Sharing the field among bonds: the XYZ model in a field on an infinite stub chain

Each site has a spin ½ with Pauli matrices X, Y, Z, and a string is a product of these. H is the sum of h over all shifts of the site numbers by multiples of 3. Enclose the ground-state energy per cell, e₀, for
  (a) h = 3X₁X₂ − Y₁Y₂ − Z₁Z₂ + 3X₁X₃ − Y₁Y₃ + Z₁Z₃ − 3X₃X₄ − Y₃Y₄ + Z₃Z₄ − 4Z₁ − 4Z₂ − 8Z₃
  (b) h = −18X₁X₂ − 2Y₁Y₂ − 18X₁X₃ − 2Y₁Y₃ − 9X₃X₄ − Y₃Y₄ − 15Z₁ − 6Z₂ − 9Z₃
  (c) h = −5X₁X₂ − Y₁Y₂ + Z₁Z₂ + 3X₁X₃ − Y₁Y₃ + Z₁Z₃ + 3X₃X₄ − Y₃Y₄ + 2Z₃Z₄ − 3Z₁ − 4Z₂ − 4Z₃
  (d) h = 2X₁X₂ − Y₁Y₂ + 2Z₁Z₂ − 5X₁X₃ − Y₁Y₃ − 2X₃X₄ − 2Y₃Y₄ − 8Z₁ − Z₂ − 3Z₃

Bounds are rounded outwards (lower ones down, upper ones up). Percentages come from the rounded numbers as printed.

(a) Giving each term its own lowest eigenvalue, e₀ ≥ −31. On one bond, ZZ = q = ±1 is conserved, so YY = −qXX and the second Z is q times the first. That leaves two anticommuting strings, so xXX + yYY + zZZ with fields −b and −b′ has the lowest level qz − √((x − qy)² + (b + qb′)²), listed below for q = 1 and then −1. Each site's field may be divided among its bonds so as to raise the total. Split h, up to shifts, into the left sides of
  3X₁X₂ − Y₁Y₂ − Z₁Z₂ − (1/2)Z₁ − 4Z₂ ≥ min(−1 − √(4² + (9/2)²), 1 − √(2² + (7/2)²)) = −1 − √145/2
  3X₁X₃ − Y₁Y₃ + Z₁Z₃ − Z₁ − (9/2)Z₃ ≥ min(1 − √(4² + (11/2)²), −1 − √(2² + (7/2)²)) = 1 − √185/2
  −3X₃X₄ − Y₃Y₄ + Z₃Z₄ − (7/2)Z₃ − (5/2)Z₄ ≥ min(1 − √(2² + 6²), −1 − √(4² + 1²)) = 1 − 2√10
So e₀ ≥ 1 − 2√10 − √145/2 − √185/2 ≥ −18.1461.

For an upper bound, take the state (unnormalized, with Z = 1 on ↑), repeated every three sites:
  7|↑↑↑⟩ − |↓↑↓⟩ − 2|↓↓↑⟩ on sites 1, 2 and 3, with ⟨X₁⟩ = ⟨Y₁⟩ = ⟨X₃⟩ = ⟨Y₃⟩ = 0, ⟨Z₁⟩ = 22/27, ⟨Z₂⟩ = ⟨Z₁Z₃⟩ = 23/27, ⟨Z₃⟩ = ⟨Z₁Z₂⟩ = 26/27, ⟨X₁X₂⟩ = −14/27, ⟨X₁X₃⟩ = −7/27, ⟨Y₁Y₂⟩ = 14/27, ⟨Y₁Y₃⟩ = 7/27
A term's mean is the product of its parts' means in the blocks. This gives ⟨h⟩ = 3·(−14/27) − 14/27 − 26/27 + 3·(−7/27) − 7/27 + 23/27 + (26/27)·(22/27) − 4·(22/27) − 4·(23/27) − 8·(26/27) ≤ −16.8079.

Hence −18.1461 ≤ e₀ ≤ −16.8079, a gap of 8.0% of the trial energy's depth below the spectrum's mean (at 0). A ring of 12 sites gives −17.143 (uncertified).

(b) Term by term, e₀ ≥ −80. Split h, up to shifts, into the left sides of
  −18X₁X₂ − 2Y₁Y₂ − 6Z₁ − 6Z₂ ≥ min(−√(16² + 12²), −√(20² + 0²)) = −20
  −18X₁X₃ − 2Y₁Y₃ − 6Z₁ − 6Z₃ ≥ −20
  −9X₃X₄ − Y₃Y₄ − 3Z₃ − 3Z₄ ≥ min(−√(8² + 6²), −√(10² + 0²)) = −10
So e₀ ≥ −50.

Both values of q tie on every bond, as these fields are tuned to make a product state exact. With ⟨Z⟩ = 1/3 and ⟨X⟩ = 2√2/3 on every site, ⟨h⟩ = −45·(8/9) − 30·(1/3) = −50. The bounds meet, so e₀ = −50.

(c) Term by term, e₀ ≥ −29. Split h, up to shifts, into the left sides of
  −5X₁X₂ − Y₁Y₂ + Z₁Z₂ − (3/2)Z₁ − 4Z₂ ≥ min(1 − √(4² + (11/2)²), −1 − √(6² + (5/2)²)) = −15/2
  3X₁X₃ − Y₁Y₃ + Z₁Z₃ − Z₃ ≥ min(1 − √(4² + 1²), −1 − √(2² + 1²)) = −1 − √5
  3X₃X₄ − Y₃Y₄ + 2Z₃Z₄ − 3Z₃ − (3/2)Z₄ ≥ min(2 − √(4² + (9/2)²), −2 − √(2² + (3/2)²)) = −9/2
So e₀ ≥ −13 − √5 ≥ −15.2361.

For an upper bound, take these blocks side by side, repeated every three sites:
  4|↑↑⟩ + 3|↑↓⟩ + 5|↓↑⟩ + 2|↓↓⟩ on sites 1 and 2, with ⟨X₁⟩ = 26/27, ⟨Y₁⟩ = 0, ⟨Z₁⟩ = −2/27, ⟨Z₂⟩ = 14/27, ⟨X₁X₂⟩ = 23/27, ⟨Y₁Y₂⟩ = 7/27, ⟨Z₁Z₂⟩ = −7/27
  2|↑⟩ − |↓⟩ on site 3, with ⟨X₃⟩ = −4/5, ⟨Y₃⟩ = 0, ⟨Z₃⟩ = 3/5
This gives ⟨h⟩ = −5·(23/27) − 7/27 − 7/27 + 3·(26/27)·(−4/5) + (−2/27)·(3/5) + 3·(−4/5)·(26/27) + 2·(3/5)·(−2/27) − 3·(−2/27) − 4·(14/27) − 4·(3/5) = −1861/135 ≤ −13.7851.

Hence −15.2361 ≤ e₀ ≤ −13.7851, a gap of 11% of the trial energy's depth below the spectrum's mean (at 0). A ring of 12 sites gives −13.901.

(d) Term by term, e₀ ≥ −27. Split h, up to shifts, into the left sides of
  2X₁X₂ − Y₁Y₂ + 2Z₁Z₂ − 2Z₁ − Z₂ ≥ min(2 − √(3² + 3²), −2 − √(1² + 1²)) = −2 − √2
  −5X₁X₃ − Y₁Y₃ − (7/2)Z₁ − (3/2)Z₃ ≥ min(−√(4² + 5²), −√(6² + 2²)) = −√41
  −2X₃X₄ − 2Y₃Y₄ − (3/2)Z₃ − (5/2)Z₄ ≥ min(−√(0² + 4²), −√(4² + 1²)) = −√17
So e₀ ≥ −2 − √2 − √17 − √41 ≥ −13.9405.

For an upper bound, take these blocks side by side, repeated every three sites:
  5|↑⟩ + 2|↓⟩ on site 1, with ⟨X₁⟩ = 20/29, ⟨Y₁⟩ = 0, ⟨Z₁⟩ = 21/29
  2|↑⟩ − 3|↓⟩ on site 2, with ⟨X₂⟩ = −12/13, ⟨Y₂⟩ = 0, ⟨Z₂⟩ = −5/13
  2|↑⟩ + |↓⟩ on site 3, with ⟨X₃⟩ = 4/5, ⟨Y₃⟩ = 0, ⟨Z₃⟩ = 3/5
This gives ⟨h⟩ = 2·(20/29)·(−12/13) + 2·(21/29)·(−5/13) − 5·(20/29)·(4/5) − 2·(4/5)·(20/29) − 8·(21/29) + 5/13 − 3·(3/5) ≤ −12.9007.

Hence −13.9405 ≤ e₀ ≤ −12.9007, a gap of 8.1% of the trial energy's depth below the spectrum's mean (at 0). A ring of 12 sites gives −13.091.